Which operators carry a lower bound: the π electrons of the vinoxy radical with its C1–H5 bond stretched to 1.65 Å

The vinoxy radical (C₂H₃O, SMILES [CH2]C=O, with its heavy atoms numbered from the left), with its C1–H5 bond stretched from 1.07 to 1.65 Å. Bond lengths in Å: C1–C2 1.41; C2–O 1.23. We keep 3 electrons in 3 atom-centred combinations of ROHF/cc-pVDZ orbitals of the doublet, and freeze the other 20. They are 1 = p(C1), 2 = p(C2), 3 = p(O).

Let a_p and b_p remove an up and a down electron from orbital p, and E_pq = a_p†a_q + b_p†b_q. Then H = Σ h_pq E_pq + ½ Σ (pq|rs) (E_pq E_rs − δ_qr E_ps) is defined by these rounded integrals, with h_pq = h_qp and (pq|rs) = (qp|rs) = (rs|pq). Any others are set to zero. That can drop small repulsion integrals, apart from their mean field, which we add to h. With that and the rounding, this H is only a model of the active space. Energies are in millihartree.
h11 = −891, h22 = −1067, h33 = −1283, h12 = −123, h13 = 12, h23 = −160
(11|11) = 583, (11|22) = 321, (11|33) = 217, (22|22) = 644, (22|33) = 375, (33|33) = 802
(12|12) = 5, (23|23) = 7
(11|12) = −3, (11|13) = 6, (11|23) = −6, (22|12) = −10, (22|23) = −8, (33|12) = −9, (33|13) = 7, (33|23) = −10

E₀ is the lowest energy of this finite-basis H for N↑ = 2 up and N↓ = 1 down electrons. Write u_p = a_p†a_p and d_p = b_p†b_p for the occupations. ⟨H⟩ is linear in the moments, the expectation values of normal-ordered products, which make up the reduced density matrices (RDMs). As H is real, we can take the state to be real, so that a product and its adjoint have the same moment. Minimizing ⟨H⟩ over all values of the moments that meet a chosen set of necessary conditions is a semidefinite program, and gives a lower bound (the variational 2-RDM method, or bootstrap).

The N-representability conditions that we impose are:
- Sum rules: ⟨(N↑ − 2)X⟩ = ⟨(N↓ − 1)X⟩ = 0, where X is 1, a_p†a_q or b_p†b_q.
- Box bounds: a product of occupations has a moment between 0 and 1, and any other moment is within ±0.5.
- ⟨A†A⟩ ≥ 0 for each single operator A that is a product of one or two creators or annihilators.
- The square O†O has ⟨O†O⟩ ≥ 0 for every real combination O of the operators in a chosen basis, so that their moment matrix ⟨A†B⟩ is positive semidefinite. It has a block for each way of changing N↑ and N↓: a†a (with b†b and 1), a†b, b†a, aa, ba, bb, a†a†, a†b†, b†b†, a, b, a† and b†. Complete blocks give the P (pair), Q (hole pair) and G (particle–hole) conditions.

This H is small enough to diagonalize, so we do that first. To make a trial state, we take the main kets of the exact lowest state, and optimize and round their amplitudes. This trial state, which we don't normalize, gives an upper bound. In its kets, pq creates the singlet pair a_p†b_q† + a_q†b_p†, pp creates a_p†b_p†, and a lone p creates a_p†.
ψ = 200|33 1⟩ + 167|23 1⟩ − 101|22 3⟩ + 89|33 2⟩ + 83|22 1⟩ − 72|12 3⟩ − 69|11 3⟩ − 21|11 2⟩
Its energy is U ≈ −2628.699, and its correlation energy, counted from the determinant of its most occupied natural orbitals, is 36. The orbitals hold 0.92, 0.83 and 1.25 electrons. By the gap we mean U minus the lower bound, and by a gain or loss a rise or fall of the lower bound. We also use E₀ to judge our progress and decide when to stop.

We start with all 79 operators in the basis. The bound is then −2628.701, and the gap is 0.002. Adding the T1 and T2 conditions as well, ⟨O†O + OO†⟩ ≥ 0 for every cubic O, would leave 0.002. The question is which of our operators the bound needs, if we let the gap grow to a limit of about 2.1. Choices are made before rounding, and ties or very near ties are broken arbitrarily. Gains, losses and computed bounds follow from the rounded gaps, so a very small gain or loss shows as zero. Moments, matrix entries, weights and other diagnostics are each rounded from unrounded values, so they can disagree in the last digits, or show as zero when small. Numbers are computed in floating point unless they are called proved. Proved bounds are rounded outwards, and the windows between them come from the printed numbers, as do percentages. By the minimizer we mean the optimal moments, taken near their analytic centre if they aren't unique.

Leaving aside the smallest blocks:
block | operators | gap without it | gap with no other block
a†a | 19 | 0.002 | 4.28
a†b | 9 | 0.002 | 0.002
b†a | 9 | 0.002 | 340
ba | 9 | 0.002 | 142.7
a†b† | 9 | 0.002 | 198.1

The dual solution is a certificate: it writes ⟨H⟩ as the bound plus nonnegative terms, such as weighted squares. A term's slack is its value in ψ, so the slacks add up to the gap and show where the bound, or ψ, falls short. In a tight certificate, an operator's square can therefore have a large weight only if the operator nearly annihilates ψ. A certificate's split into squares isn't unique, so squares that we quote in different places can come from different splits.

These are some of the certificate's main squares:
weight | operator | slack
372 | a3†b2 + 0.22 a2†b2 − 0.22 a3†b3 − 0.08 a1†b1 + … | <0.0001
123 | a2†b3 + 0.52 a3†b3 − 0.46 a2†b2 + 0.05 a1†b1 | 0.0001
120 | b2a2 − 0.3 b2a1 − 0.26 b1a2 − 0.24 b3a2 + … | 0.0001
72 | a2†b2† + 0.52 a3†b2† + 0.38 a2†b3† + 0.3 a1†b2† + … | 0.0001
65 | b3a3 − 0.56 b2a3 − 0.41 b3a2 + 0.22 b3a1 + … | 0.0001
65 | u3 + 0.83 d3 + 0.45 d2 − 1.35 + … | 0.0001
48 | u2 + 0.64 d2 + 0.48 a3†a2 − 0.9 + … | 0.0001
To see why a3†b2 and a3†b3 go together, note that a3†b2|22 1⟩ = a3†b3|23 1⟩. These kets have amplitudes 83 and 167 in ψ, so they cancel in a3†b2 − 0.5 a3†b3. Its square averages to less than 0.00001 in ψ, against 0.043 for a3†b2 alone.
The operator a2†b3 − a2†b2 takes an electron from the antibonding combination of p(O) and p(C2), φ3 − φ2 (where φ_p is orbital p), which holds only 0.03 down electrons. So its square averages to only 0.0095 in ψ, against 0.25 for a2†b3 alone.
The operator a2†b2† + 2.1 a1†b2† puts an electron into the bonding combination of p(C2) and p(C1), φ2 + 2.1φ1, which already holds 0.99 up electrons. So its square averages to only 0.043 in ψ, against 0.28 for a2†b2† alone.

We first remove the whole of blocks a†b, b†a, aa, bb, a†a†, b†b†, a, b, a† and b†, which leaves a gap of 0.002. We then try removing each operator in turn, and drop the constant, u1, a1†a3, a2†a3, d1, b1†b2 and a3†b1†, which add little. That leaves a gap of 0.007. From here we remove one operator at a time. Removing an operator is like adding an infinite ε to its diagonal entry in the moment matrix. As ε grows, the bound falls at the rate Z, the operator's diagonal entry in the certificate's Gram matrix. But Z shrinks as other operators take over, at first over the range r = −Z/(dZ/dε). So Zr is a rough guide to the loss. It is usually too low, and far too low if the others can't take over fully. One extra solve gives Z and r for every operator, from the interior-point solver's Hessian on the central path at a barrier weight of gap/200. The first time, we try every removal by solving again. After that we try the four with the least Zr, five at random, and those that lost least when last tried. We take the one that loses least, and the tables show it with a random sample of the others that we tried.

With 30 operators left, the gap is 0.007. We try 30 removals, and show 8.
operator | Z | r | Zr | loss
a1†a2 | 16 | 0.0078 | 0.12 | 0.182
a2†a1 | 4.7 | 0.0091 | 0.043 | 0.091
u2 | 29 | 0.0074 | 0.21 | 0.303
b1†b3 | 0.49 | 0.088 | 0.043 | 0.089
b3a2 | 102 | 0.0020 | 0.20 | 0.330
b3a3 | 119 | 0.0010 | 0.12 | 0.458
a1†b1† | 226 | 0.0046 | 1.0 | 1.169
a1†b3† | 11 | 0.0043 | 0.047 | 0.153
We remove b1†b3, which moves an electron from p(O) to p(C1).

With 29 operators left, the gap is 0.096. We try 9 removals, and show 8.
operator | Z | r | Zr | loss
a2†a1 | 3.1 | 0.014 | 0.043 | 0.081
a3†a2 | 118 | 0.0025 | 0.30 | 0.189
b3†b1 | 43 | 0.0028 | 0.12 | 0.197
b3†b2 | 42 | 0.0046 | 0.19 | 0.165
b1a1 | 239 | 0.0024 | 0.57 | 3.79
b1a3 | 15 | 0.0040 | 0.060 | 0.129
a1†b3† | 9.3 | 0.0055 | 0.051 | 0.118
a3†b2† | 16 | 0.0020 | 0.032 | 0.226
We remove a2†a1, which moves an electron from p(C1) to p(C2).

With 28 operators left, the gap is 0.177. We try 8 removals, and show 7.
operator | Z | r | Zr | loss
a1†a2 | 7.7 | 0.012 | 0.092 | 0.121
d2 | 43 | 0.011 | 0.47 | 0.318
b3†b2 | 22 | 0.00078 | 0.017 | 0.087
b1a3 | 38 | 0.0053 | 0.20 | 0.333
b2a3 | 108 | 0.0021 | 0.23 | 0.754
a1†b3† | 7.3 | 0.0024 | 0.018 | 0.190
a3†b2† | 16 | 0.0025 | 0.040 | 0.259
We remove b3†b2, which moves an electron from p(C2) to p(O). That makes b2a3 matter more: its loss rises from 0.754 to 3.34.

With 27 operators left, the gap is 0.264. We try 12 removals, and show 8.
operator | Z | r | Zr | loss
a1†a2 | 7.4 | 0.021 | 0.16 | 0.152
u2 | 15 | 0.041 | 0.62 | 0.234
b2†b1 | 21 | 0.0063 | 0.13 | 0.186
b2†b3 | 20 | 0.017 | 0.34 | 0.234
b3†b1 | 2.8 | 0.0085 | 0.024 | 0.048
b3a2 | 124 | 0.0065 | 0.81 | 0.545
a1†b3† | 19 | 0.0026 | 0.049 | 0.224
a3†b2† | 19 | 0.0042 | 0.080 | 0.524
We remove b3†b1, which moves an electron from p(C1) to p(O).

With 26 operators left, the gap is 0.312. We try 9 removals.
operator | Z | r | Zr | loss
a1†a2 | 7.6 | 0.025 | 0.19 | 0.176
b2†b1 | 18 | 0.0063 | 0.11 | 0.153
b2†b3 | 21 | 0.016 | 0.34 | 0.186
b1a1 | 308 | 0.0051 | 1.6 | 6.54
b2a1 | 61 | 0.011 | 0.67 | 2.83
b1a2 | 151 | 0.0062 | 0.94 | 1.136
b2a2 | 236 | 0.0020 | 0.47 | 5.20
a1†b3† | 27 | 0.0036 | 0.10 | 0.274
a3†b2† | 21 | 0.0046 | 0.10 | 0.476
We remove b2†b1, which moves an electron from p(C1) to p(C2). That makes b3a3 matter more: its loss rises from 4.32 to 5.66.

With 25 operators left, the gap is 0.465. We try 10 removals, and show 6.
operator | Z | r | Zr | loss
a1†a2 | 8.4 | 0.0063 | 0.053 | 0.033
u2 | 8.0 | 0.0087 | 0.070 | 0.033
a3†a1 | 5.3 | 0.011 | 0.058 | 0.033
b2a1 | 64 | 0.0076 | 0.49 | 10.60
b3a2 | 150 | 0.0059 | 0.89 | 0.696
b2a3 | 120 | 0.014 | 1.7 | 4.38
We remove a1†a2, which moves an electron from p(C2) to p(C1).

Next we remove these, with the gap after each: a3†a1 → 0.498; u2 → 0.498; a3†a2 → 0.498; u3 → 0.498; d2 → 0.498; b2†b3 → 0.498; d3 → 0.498.

With 17 operators left, the gap is 0.498. We try 7 removals.
operator | Z | r | Zr | loss
b1a2 | 161 | 0.0083 | 1.3 | 5.99
b1a3 | 47 | 0.016 | 0.75 | 1.942
b2a3 | 118 | 0.015 | 1.8 | 11.06
a1†b1† | 61 | 0.0072 | 0.44 | 3.14
a1†b2† | 69 | 0.0092 | 0.63 | 1.250
a1†b3† | 18 | 0.0043 | 0.077 | 0.330
a2†b1† | 38 | 0.015 | 0.57 | 1.047
We remove a1†b3†, which puts a pair into p(C1) and p(O). That makes a2†b3† matter more: its loss rises from 4.82 to 10.10.
The new minimizer has ⟨a1†b3†b1a2⟩ = 0.108 (0.090 in ψ; coefficient 0 in ⟨H⟩) and ⟨u1d3⟩ = 0.416 (0.423 in ψ). For A = a1†b2†, B = a1†b3† and C = a2†b1†,
⟨A†A⟩ = 1 − ⟨u1⟩ − ⟨d2⟩ + ⟨u1d2⟩ = 0.089
⟨A†B⟩ = −⟨b2†b3⟩ + ⟨u1b2†b3⟩ = −0.0577, ⟨B†B⟩ = 1 − ⟨u1⟩ − ⟨d3⟩ + ⟨u1d3⟩ = 0.096
⟨A†C⟩ = ⟨a1†b2†b1a2⟩ = 0.114, ⟨B†C⟩ = ⟨a1†b3†b1a2⟩ = 0.108, ⟨C†C⟩ = 1 − ⟨u2⟩ − ⟨d1⟩ + ⟨u2d1⟩ = 0.602
So O = A + 0.9B − 0.4C has ⟨O†O⟩ = −0.010, against 0.0049 in ψ.

Every removal that we try now would take the gap past our limit, so we stop. A check of all the removals shows that the cheapest, of a2†b1†, would raise it to 3.42. We end with these 16 operators, for which the bound is −2629.527 and the gap is 0.828:
Complete blocks: ba
Block a†b†: all but a1†b3† and a3†b1†

Losses don't add. Two operators that can stand in for each other lose more together than the sum, and two that need each other lose less. We try a random 40 of the 104 pairs that share an orbital or a block. These are the three that lose most relative to the sum, the two that lose least, and three more at random:
A | B | without A | without B | without both
b1a1 | b2a2 | 50.1 | 131.6 | 219.8
b3a1 | b1a3 | 5.30 | 11.96 | 14.76
b1a2 | b3a2 | 20.74 | 21.96 | 40.1
b1a2 | a2†b2† | 20.74 | 8.40 | 156.3
b2a2 | a2†b2† | 131.6 | 8.40 | 176.9
b1a3 | a1†b2† | 11.96 | 3.24 | 73.0
b2a3 | a2†b3† | 45.2 | 10.10 | 163.9
a2†b3† | a3†b2† | 10.10 | 5.36 | 76.8

For comparison, a greedy search upwards from an empty basis picks these, with the gap after each: b2†b1, d2 and b2†b3 → 307; a3a1 and a3a2 → 272.5; a2a1 → 206.2; u1 → 195.5; b2a2, b3a2, b2a3 and b3a3 → 154.6; a3†a2 → 129.8; a1†a2 → 120.5; d3 → 108.4; a2†a1 → 83.7; b3†b2 → 69.2.

For a proof in whole numbers, we take the conditions that we chose, and leave out operators or split blocks wherever that loses little. We then search for whole numbers near their sum-of-squares certificate for 10⟨H⟩, by lattice reduction and simulated annealing. Each Gram matrix Z below is given by its lower triangle. It is positive semidefinite, since in Gaussian elimination every pivot is positive, and so Σ Z_AB ⟨A†B⟩ ≥ 0.

b2a2: 4378
b1a1: −565 3266
b3a3: −171 400 2377
b1a2: −823 −1113 226 2111
b3a2: −815 −205 −1595 −140 1912
b2a3: −725 −76 −965 136 295 974
b2a1: −1036 −537 0 61 325 120 517
b3a1: 0 320 667 0 −789 0 −104 386
b1a3: 0 657 330 −540 0 −343 0 0 352
Pivots: 4378, 3193, 2326, 1442, 620, 10, 1.3, 0.33, 0.007

a3†b3†: 3961
a2†b3†: 1015 1200
a2†b2†: 241 691 998
a3†b2†: 821 −225 165 668
a1†b1†: −400 205 615 76 644
a1†b2†: 0 −325 237 477 254 483
a2†b1†: −226 400 470 −136 384 −11 325
Pivots: 3961, 940, 562, 2.1, 99, 0.33, 0.03

Sum rules: (N↑ − 2)(−6856 + 825 u1 − 180 a1†a2 + 2335 u2 − 120 a2†a3 + 1345 u3 + 1818 d1 + 506 b1†b2 − 520 b1†b3 + 2108 d2 + 88 b2†b3 + 1682 d3) + (N↓ − 1)(−4305 + 102 u1 + 1398 a1†a2 − 1194 a1†a3 − 1044 u2 + 960 a2†a3 − 4887 d1 − 180 b1†b2 − 3370 d2 − 120 b2†b3 − 4360 d3)
Subtract the averages of all these from 10⟨H⟩. For example, these coefficients of 10⟨H⟩ split as follows:
⟨a1†a2⟩: −2460 = −1242 (a†b†) − 1218 (sum rules)
⟨a2†a3⟩: −3200 = −2360 (a†b†) − 840 (sum rules)
⟨b1†b2⟩: −2460 = −1448 (a†b†) − 1012 (sum rules)
⟨b2†b3⟩: −3200 = −3024 (a†b†) − 176 (sum rules)
⟨u3a1†a2⟩: −180 = −180 (sum rules)
⟨u3b2†b3⟩: −200 = −1930 (ba) + 1642 (a†b†) + 88 (sum rules)
The remainder is −26296 + 11417⟨d1d2⟩ + 11417⟨d1d3⟩ + 11410⟨d2d3⟩, which by the box bounds is at least −26296.
So E₀ ≥ −26296/10. The computed bound was −2629.527, so this shorter proof gives up 0.073.

With the trial state, we have proved −2629.600 ≤ E₀ ≤ −2628.698, a window of 0.902, or 2.5% of ψ's correlation energy. Our earlier diagonalization gave E₀ ≈ −2628.701, so the lower bound is off by 0.899 and the upper by 0.003.